Sums of squares for a spin-½ chain with YXY and Z terms

Each site n ∈ ℤ has a spin ½, with Pauli matrices Xₙ, Yₙ, Zₙ, and

H = Σₙ [−YₙXₙ₊₁Yₙ₊₂ − Zₙ].

Bound the ground-state energy per site, e, by writing H as a constant plus squares.

Bounds are rounded outwards (lower ones down, upper ones up). Gaps come from the printed numbers.

Term by term, e ≥ −2. Anticommuting terms do better: (−Y₁X₂Y₃ − Z₁)² = 2, so e ≥ −√2 ≥ −1.415.

A square A†A has a nonnegative mean, and a Pauli string's lies in [−1, 1]. Write ≃ for equality once summed over translates.
A = 5 − 2Z₂ − 2Z₃ − X₁Y₂Y₃ + X₂Y₃Y₄ − 4Y₂X₃Y₄ has A†A = 51 − 20Z₂ − 20Z₃ − 10X₁Y₂Y₃ + 10X₂Y₃Y₄ − 40Y₂X₃Y₄ ≃ 51 − 40Z₁ − 40Y₁X₂Y₃.
The summand of H is then ≃ 0.025 A†A − 1.275, so e ≥ −1.275.

Matrix-product states of bond dimension χ give e ≤ −1.083 (χ = 2), −1.194 (χ = 4), −1.197 (χ = 8) and −1.198 (χ = 16 to 32). The best product state found has −1.000, which puts the correlation energy at about 0.198. Gaps to −1.198 below are fractions of that.

A semidefinite program finds the best squares built from all strings, of limited length, in a window of sites, with leftover terms of H bounded by their size:

most factors | most sites spanned | window | strings | e ≥ | gap | time
1 | 1 | 4 | 13 | −2 | 405% | 0.01 s
1 | 1 | 12 | 37 | −2 | 405% | 0.01 s
2 | 2 | 4 | 40 | −1.280 | 41% | 0.02 s
2 | 2 | 10 | 112 | −1.239 | 21% | 0.05 s
2 | 3 | 6 | 100 | −1.248 | 25% | 0.04 s
3 | 3 | 4 | 112 | −1.267 | 35% | 0.03 s
3 | 3 | 6 | 208 | −1.248 | 25% | 0.1 s
2 | 3 | 10 | 184 | −1.225 | 14% | 0.1 s
3 | 3 | 8 | 304 | −1.223 | 13% | 0.6 s
3 | 3 | 12 | 496 | −1.214 | 8.1% | 4 s
3 | 4 | 6 | 397 | −1.248 | 25% | 0.4 s
4 | 4 | 6 | 640 | −1.248 | 25% | 2 s

So −1.214 ≤ e ≤ −1.198. The lower bound comes from the row (3, 3, 12), by a separate certificate that is not printed. The row (2, 3, 10) falls from −1.225 to −1.230 when the squares may not use Yₙ anywhere, −1.230 without Xₙ, −1.228 without YₙYₙ₊₁, −1.227 without ZₙYₙ₊₁, −1.227 without YₙZₙ₊₁, −1.227 without XₙYₙ₊₁, −1.227 without YₙXₙ₊₁ and −1.227 without XₙXₙ₊₁. Other strings, which it uses no more than these, were not tested.

uncertified mean | best row's optimum | trial state
YₙXₙ₊₁Yₙ₊₂ | 0.611 | 0.578
Zₙ | 0.602 | 0.620